Quantum Max Cut on a graph with 6 vertices and 8 edges, with weights

On 6 qubits, hᵢⱼ = (1 − SWAPᵢⱼ)/2 projects on a singlet. Bound the top eigenvalue λ of Σ w hᵢⱼ over the 8 edges:
w = 3 on 3–4, 3–5, 4–6, 5–6
w = 2 on 1–2
w = 1 on 2–3, 2–6, 4–5

Bounds are rounded outwards (lower ones down, upper ones up). Percentages come from the printed bounds, and the share of λ that the matching achieves is rounded down.

Any state's score bounds λ from below. A maximum cut, {1,3,6} | {2,4,5}, misses 4–5, and scores 16/2 as a product state. Singlets on the matching 1–2, 3–5, 4–6 leave 1/4 on the other edges, and score 8 + 9/4 = 10.25.

From above, a star of d edges has Σh ≤ (d+1)/2, so the positive parts of 2⟨h⟩ − 1 form a fractional matching. Its dual, yᵢ + yⱼ ≥ w with y = 3 on {4,5} and 1 on {1,2} (0 elsewhere), gives λ ≤ (17 + 8)/2 = 12.5.

Squares of Hermitian operators are nonnegative, and expand by h² = h and {hᵢⱼ, hᵢₖ} = (hᵢⱼ + hᵢₖ − hⱼₖ)/2. Images are under the 4 symmetries generated by (4 5) and (3 6).
  (10 − 9h₁₂ − (h₂₃ + h₂₆))² = 100 − 90h₁₂ − 14(h₂₃ + h₂₆) − 4.5(h₁₃ + h₁₆) − 0.5h₃₆, weight 5
  (8 − h₂₃ − 5(h₃₄ + h₃₅))² = 64 − 10h₂₃ − 40(h₃₄ + h₃₅) − 2.5(h₂₄ + h₂₅) − 12.5h₄₅, weight 21, 2 images
The weighted sum is ≥ 0, with constant 5×100 + 2×21×64 = 3188. Dropping non-edges, each coefficient of −h should reach 280w:
  1–2: 5×90 = 450, short by 110
  2–3, 2–6: 5×14 + 21×10 = 280
  3–4, 3–5, 4–6, 5–6: 21×40 = 840
  4–5: 2×21×12.5 = 525
Since h ≤ 1, λ ≤ (3188 + 110)/280 < 11.7786.

Diagonalization certifies 11.60849 ≤ λ ≤ 11.60850. Measured from the lower end, the stars are 7.7% off and these squares 1.5%. At level k of a hierarchy, a semidefinite program finds the best sum of squares of degree-k polynomials in Paulis or swaps:
  Pauli level 1 (8 moments): λ ≤ 15.5001, 34% off
  swap level 1 (25 moments): λ ≤ 11.60850, <0.001% off
  Pauli level 2 (25 moments): λ ≤ 11.60850, <0.001% off
  swap level 2 (31 moments, 0.1 s): λ ≤ 11.60850, <0.001% off

Total spin 3 scores 0. For each lower total spin S, the top eigenvalue, and its bound from swap level 1 with ⟨hS²⟩ = S(S+1)⟨h⟩ imposed:
  S = 2, irrep [5,1], dimension 6 − 1 = 5: x/2 ≈ 6.326, where x³ − 19x² + 86x − 72 = 0; bound 6.327
  S = 1, irrep [4,2], dimension 15 − 6 = 9: x/2 ≈ 9.791, where x⁴ − 52x³ + 929x² − 6294x + 10440 = 0; bound 9.878
  S = 0, irrep [3,3], dimension 20 − 15 = 5: x/2 ≈ 11.608, where x² − 37x + 320 = 0; bound 11.609
Only S = 0 has a bound reaching λ.

By the printed squares alone, the matching achieves 10.25/11.7786 ≥ 87.0% of λ.